A bulk donor with spin–orbit coupling along one axis, in a Zeeman field

In effective atomic units, H = ½p² + 0.4σ_yp_z − 0.05σ_z − 1/r, with Pauli matrices σ. Enclose E, the lowest level with L_z = m = 0 and even parity under z → −z combined with σ_z, in the 3D continuum.

Bounds, including intermediate ones, are rounded outwards (lower ones down, upper ones up), and each ε up to which W ≥ 0 is proved is rounded down. Gaps and percentages come from the printed numbers.

Without the attraction, H₀ has the lowest band ½p² − √((0.4p_z)² + 0.05²). At its minimum the spin makes an angle with the field whose cosine is 0.3125, and the energy is E₀ = −0.4²/2 − 0.05²/0.32 ≈ −0.08781.

Absorbing the coupling into a matrix gauge field costs at most 0.16/2, so the diamagnetic inequality gives E ≥ −0.5 − 0.08 − 0.05 = −0.63. Giving 0.355p² to the attraction puts its lowest level in this sector, n = 1, at −0.5/0.71. Then the band of H₀ − 0.355p² starts at −0.4²/0.58 − 0.29·0.05²/0.32 ≥ −0.2782. Together, E ≥ −0.9825. From above, the trial function e^(−λr) with nℓ, spin = 1s, ↑ has ⟨H⟩ = 0.5λ² − λ − 0.05, and λ = 1 gives E ≤ −0.55.

To prove E ≥ ε, show that H − ε has no negative eigenvalue. For a share t of the kinetic energy, write H − ε = [t(p² + λ²)/2 − 1/r] + W. The bracket is diagonal in the Sturmians, which are Coulomb functions with the common exponent λ and ⟨1/r⟩ = 1. Its entries are tλn − 1, with n = radial nodes + ℓ + 1, so only the first few are negative. If W ≥ 0, then W ≥ WP(PWP)⁻¹PW for any projector P (Aronszajn), and with P on a few Sturmians that leaves a finite matrix. For one function φ, with w = ⟨s, Wφ⟩ on each Sturmian s, the determinant changes sign, so that one negative eigenvalue is lifted, if ⟨φ, Wφ⟩ + Σw²/(tλn − 1) < 0. Sturmians left out of a table have w = 0.

Take t = 0.68, λ = 1.1 and ε = −0.669. Then the band of H₀ − 0.34p² starts at −0.4²/0.64 − 0.32·0.05²/0.32 = −0.2525. That is at least ε + tλ²/2 = −0.2576, so W ≥ 0. For the single Sturmian φ with nℓ, spin = 1s, ↑,
  Wφ = [0.352/r + 0.064 + 0.4σ_yp_z − 0.05σ_z]φ.
The table has each operator's element between s and φ at λ = 1. By scaling, w is their sum with the weights 0.064/1.1 ≈ 0.058182, 0.4 and −0.05/1.1 ≈ −0.045455, plus 0.352 for s = φ.
s (nℓ, spin) | overlap | σ_yp_z | σ_z | w | tλn − 1 | w²/(tλn − 1)
1s, ↑ | 1 | 0 | 1 | 0.3647 | −0.252 | −0.5278
2s, ↑ | −√2/2 | 0 | −√2/2 | −0.008999 | 0.496 | 1.6e-4
2p, ↓ | 0 | −√2/2 | 0 | −0.2828 | 0.496 | 0.1612
The last column and ⟨φ, Wφ⟩ = 0.3647 add up to −0.0017 < 0. That lifts the bracket's only negative entry, so E ≥ −0.669.

A mixture φ = Σ c·s does better, at t = 0.64, λ = 1.1 and ε = −0.623. Then the band of H₀ − 0.32p² starts at −0.4²/0.72 − 0.36·0.05²/0.32 ≥ −0.22504. That covers ε + tλ²/2 = −0.2358. With ⟨X⟩ for ⟨s, Xφ⟩ at λ = 1.1,
  w = ⟨s, Wφ⟩ = 0.396·n·c + 0.018⟨1⟩ + 0.4⟨σ_yp_z⟩ − 0.05⟨σ_z⟩.
s (nℓ, spin) | c | ⟨1⟩ | ⟨σ_yp_z⟩ | ⟨σ_z⟩ | w | tλn − 1 | w²/(tλn − 1)
1s, ↑ | 5 | 4.5455 | −0.70711 | 4.5455 | 1.5517 | −0.296 | −8.1344
2s, ↑ | 0 | −3.2141 | 0 | −3.2141 | 0.10285 | 0.408 | 0.0259
2p, ↓ | 1 | 1.81818 | −3.53553 | −1.81818 | −0.49858 | 0.408 | 0.60927
3s, ↑ | 0 | 0 | 0.40825 | 0 | 0.16330 | 1.112 | 0.0240
3p, ↓ | 0 | −0.90909 | 0 | 0.90909 | −0.061818 | 1.112 | 0.00344
3d, ↑ | 0 | 0 | 1.1547 | 0 | 0.46188 | 1.112 | 0.19185
Here Σ cw = 7.260 and the last column sums to −7.280. Their total is negative, so E ≥ −0.623.

Now P takes all Sturmians with n ≤ N. The upper bound is Rayleigh–Ritz's in the same shells, with its own λ, and both are checked in interval arithmetic.
N | functions | λ | t | lower | upper | gap/binding | seconds, given λ
1 | 1 | 1.1 | 0.68 | −0.669 | −0.550 | 0.22 | 0.009
2 | 3 | 1.1 | 0.64 | −0.6216 | −0.6131 | 0.016 | 0.009
3 | 6 | 1.1 | 0.64 | −0.61903 | −0.61846 | 0.0011 | 0.009
5 | 15 | 1.1 | 0.64 | −0.61885626 | −0.6188547 | 2.9e-6 | 0.01
7 | 28 | 1.1 | 0.64 | −0.6188558659 | −0.6188558625 | 6.4e-9 | 0.01
With E₀ = −0.0878125, the binding energy obeys 0.5310433625 ≤ E₀ − E ≤ 0.5310433659, and relative gaps use its lower end. The earlier lower bounds fall short of the best upper one by 2.1% (diamagnetic inequality), 68% (shared kinetic energy), 9.4% (one-function projection) and 0.78% (mixture).

Perturbation theory from −1/2 adds −0.05 at first order, and −0.08 (ℓ = 1) at second order. Its total, −0.6300, is below the best lower bound by 2.1% of the binding energy.

At N = 3 and λ = 1.1, a small t leaves more Sturmians with tλn < 1, and a large t makes W ≥ 0 fail sooner:
t | 1/(tλ) | W ≥ 0 is proved up to ε = | lower
0.06 | 15.2 | −0.1288 | none found
0.2 | 4.55 | −0.2273 | none found
0.4 | 2.27 | −0.3801 | −0.6201
0.64 | 1.42 | −0.6123 | −0.61903
0.81 | 1.12 | −0.9126 | −0.913

The best Ritz function's moments (uncertified), with the first trial's in brackets, are ⟨1/r⟩ ≈ 1.02 (1.00), ⟨r⟩ ≈ 1.47 (1.50), ⟨σ_yp_z⟩ ≈ −0.353 (0) and ⟨σ_z⟩ ≈ 0.807 (1.00). The weights of ℓ = 0, 1 and 2 are 0.8961, 0.0962 and 0.0073, with the rest at higher ℓ.

Other levels, bounded the same way:
sector | level | lower | upper | level − E ≥ | ≤
m = 0, odd parity | 1 | −0.54507 | −0.54506 | 0.07378 | 0.07380
m = 1, even parity | 1 | −0.22509 | −0.22508 | 0.39376 | 0.39378
m = 1, odd parity | 1 | −0.20316 | −0.20315 | 0.41569 | 0.41571

Varying a factor on the coupling:
factor | E₀ | binding at least | at most
0.3 | −0.05 | 0.50603 | 0.50604
0.7 | −0.05514 | 0.52813 | 0.52814
1 | −0.08781 | 0.53104 | 0.53105
1.4 | −0.1608 | 0.52709 | 0.52710
So the binding energy isn't monotonic in it.